A moment bootstrap for the extended Hubbard model on the three-leg ladder at n = 1/2

Spin-½ electrons move on an infinite one-dimensional lattice with sites A, B and C in each cell. Each cell's bonds, with the far end's cell offset in brackets, are of three types:
  α (legs): A–A(1), C–C(1)
  β (legs): B–B(1)
  γ (rungs): A–B, B–C
Coordination numbers are 3 for A and C, and 4 for B.

  H = Σ_bonds [−t T_ij + V n_i n_j] + Σ_sites U d_i,

with T_ij = Σ_σ (c†_iσ c_jσ + h.c.), n_i = n_i↑ + n_i↓ and d_i = n_i↑ n_i↓. Here t = 1, V = −0.5 and U = 6. There are n = 1/2 electrons per site, or 3/2 per cell, and e is the ground-state energy per site. Which families of operators raise the lower bound on e most?

Bounds on e are rounded outwards (lower ones down, upper ones up). Gaps and percentages come from the rounded bounds.

For any operators O_a, the matrix ⟨O_a† O_b⟩ is positive semidefinite. The expectation values (moments) of a ground state averaged over the symmetries of H obey this. So the least energy of all symmetric moments that do, and that have the given density, is a lower bound, which a sum of squares certifies. Sites are named by position, so B1 is site B of cell 1. The equations of motion
  [c↑(A1), H] = −[c↑(A0) + c↑(B1) + c↑(A2)] + 6 n↓(A1) c↑(A1) − 0.5 [n(A0) + n(B1) + n(A2)] c↑(A1),
  [c↑(B1), H] = −[c↑(B0) + c↑(A1) + c↑(C1) + c↑(B2)] + 6 n↓(B1) c↑(B1) − 0.5 [n(B0) + n(A1) + n(C1) + n(B2)] c↑(B1)
suggest which O to try.

Positive density matrices on single bonds, kept throughout, give e ≥ −1.6667. At that optimum the amplitudes g = ⟨c†_i↑ c_j↑⟩ around site B have Σg² = 4 × 0.250² ≈ 0.250, above Pauli's limit ⟨n↑⟩(1 − ⟨n↑⟩) = 0.250 × 0.750 ≈ 0.188. Operators are taken from windows: those of radius 0 to 4, counted in bonds, around the sites A0 A1 hold 2, 6, 12, 18 and 24 sites. Taking as O every c_i and c†_i in the largest window gives −1.3732. That optimum has Σg² = 2 × 0.1762² + 2 × 0.1823² ≈ 0.129. The site is empty, spin up, spin down or doubly occupied with probabilities 0.454, 0.2635, 0.2635 and 0.019, for which Cauchy–Schwarz allows 0.2635(√0.454 + √0.019)² ≈ 0.174. Adding b_iσ = (2n_i,−σ − 1)c_iσ gives −1.2772. With windows of radius 0, 1, 2, 3 and 4 this bound is −1.6667, −1.4195, −1.3107, −1.2836 and −1.2772.

Upper bounds come from trial states. Uncorrelated sites, filled at random so as to minimize just the on-site terms, have energy −5/24. A Hartree–Fock state (local spins up to 0.19, a net spin of 0.08 per site) gives e ≤ −1.0075. Matrix-product states of bond dimension 16, 40 and 100 give e ≤ −1.1061, −1.1361 and −1.1500. A gap is the distance from a lower bound to −1.1500, relative to the energy −5/24 + 1.1500 ≈ 0.9417 gained over the uncorrelated sites.

Each round now tries every remaining family and keeps the best. One-site operators fill the window of radius 2, and the others that of radius 1, which has 6 bonds. Here a pair i, j is a bond; l is two bonds from i; ñ_i = n_i − 1; S is the spin. Adjoints and all spin components are included. The 4-site ρ is the density matrix of the sites A0 B0 A1 B1. A ground state also has ⟨[H, O]⟩ = 0, which is tried for number-conserving O of low degree whose equation needs no new moments. Trials above a size limit were skipped. Each entry is the rise of the rounded lower bound, in percent of the distance 0.1272 from −1.2772 to the upper bound, and 0 stands for anything under 0.05.
family | new moments at first | round 1 | round 2 | round 3 | round 4 | round 5 | round 6
{n_i, n_i², S_i, c†_i c_j} | 144 | 1.9 | 0.5 | 0.1 | 0.1 | 0 | 0.1
{c_i c_i, c_i c_j} | 49 | 0 | 0.1 | 0 | 0 | 0 | 0
ñ_i c_j | 166 | 20.3 | kept | kept | kept | kept | kept
S_i c_j | 181 | 16.4 | 17.1 | kept | kept | kept | kept
c†_i c_j c_j | 165 | 4.8 | 5.5 | 2.8 | 1.8 | 1.8 | not tried
S_i S_j | 17 | 0 | 0 | 0 | 0 | 0 | 0
S_i b_j | 181 | 12.0 | 5.4 | 3.5 | 2.7 | kept | kept
c_i c_l | 20 | 0 | 0 | 0 | 0 | 0 | 0
S_i c_l | 199 | 0.4 | 2.8 | 2.4 | 2.4 | 2.9 | kept
4-site ρ | 478 | 17.8 | 7.6 | 5.5 | kept | kept | kept
⟨[H, O]⟩ = 0 | 0 | no equations | 1.2 | 1.7 | 1.5 | 1.1 | 0.7
Once ñ_i c_j is in, the gain from S_i c_l grows from 0.4% to 2.8%. Once ñ_i c_j is in, the gain from ⟨[H, O]⟩ = 0 grows from 0% to 1.2%.

In the ladder each row adds to those above it. The last columns are some uncertified means at one optimum. Sums and limits use their unrounded values.
added | moments | largest matrix | seconds for this solve alone | lower bound | gap | T_ij on α | T_ij on β | T_ij on γ | S_i·S_j on β | S_i·S_j on γ | Σg² | its Cauchy–Schwarz limit
bonds only | 30 | 4 | <0.1 | −1.6667 | 55% | 1.000 | 1.000 | 1.000 | 0.000 | 0.000 | 0.250 | 0.125
c_i | 60 | 24 | <0.1 | −1.3732 | 24% | 0.727 | 0.705 | 0.729 | −0.324 | −0.219 | 0.129 | 0.174
b_i | 128 | 48 | 0.1 | −1.2772 | 14% | 0.707 | 0.633 | 0.697 | −0.234 | −0.162 | 0.111 | 0.176
ñ_i c_j | 294 | 60 | 0.3 | −1.2514 | 11% | 0.696 | 0.635 | 0.669 | −0.130 | −0.165 | 0.106 | 0.167
S_i c_j | 503 | 72 | 0.5 | −1.2296 | 8.5% | 0.687 | 0.643 | 0.655 | −0.056 | −0.052 | 0.105 | 0.171
4-site ρ | 915 | 72 | 2 | −1.2226 | 7.7% | 0.693 | 0.645 | 0.653 | −0.057 | −0.052 | 0.105 | 0.170
S_i b_j | 1121 | 84 | 4 | −1.2192 | 7.3% | 0.694 | 0.650 | 0.652 | −0.055 | −0.050 | 0.106 | 0.171
S_i c_l | 1388 | 96 | 4 | −1.2155 | 7.0% | 0.696 | 0.645 | 0.647 | −0.057 | −0.053 | 0.104 | 0.171
⟨[H, O]⟩ = 0 | 1388 | 96 | 4 | −1.2146 | 6.9% | 0.699 | 0.639 | 0.646 | −0.057 | −0.054 | 0.103 | 0.172
all the others at once | 1797 | 108 | 6 | −1.2123 | 6.6% | 0.698 | 0.640 | 0.648 | −0.059 | −0.053 | 0.104 | 0.172
A spin with four neighbours has Σ_j S_i·S_j ≥ −1.5. In the row 'b_i', site B holds a spin with probability 0.496, which allows −0.744, yet the sum is −0.791. The later rows respect this to 0.01 at that site.

From the bound −1.2146 after round 6, leaving out c_i costs 0.1480; b_i costs 0.0511; ñ_i c_j costs 0.0221; S_i c_j costs 0.0144; 4-site ρ costs 0.0054; S_i b_j costs 0.0037; S_i c_l costs 0.0032; ⟨[H, O]⟩ = 0 costs 0.0009.

The gap 0.0623 of the best bound splits among the terms of H by the difference of their uncertified means:
term | coefficient per site | mean in the bound | in the best trial state | part of the gap
d_i on A and C | 4 | 0.0111 | 0.0145 | 0.014
d_i on B | 2 | 0.0179 | 0.0210 | 0.006
T_ij on α bonds | −2/3 | 0.6976 | 0.6666 | 0.021
n_i n_j on α bonds | −1/3 | 0.1733 | 0.1904 | −0.006
T_ij on β bonds | −1/3 | 0.6399 | 0.6009 | 0.013
n_i n_j on β bonds | −1/6 | 0.2847 | 0.2436 | 0.007
T_ij on γ bonds | −2/3 | 0.6482 | 0.6451 | 0.002
n_i n_j on γ bonds | −1/3 | 0.2304 | 0.2140 | 0.005

Result: −1.2123 ≤ e ≤ −1.1500, a gap of 6.6%. The best mean-field energy found, −1.0075, is too high by 0.1425 to 0.2048.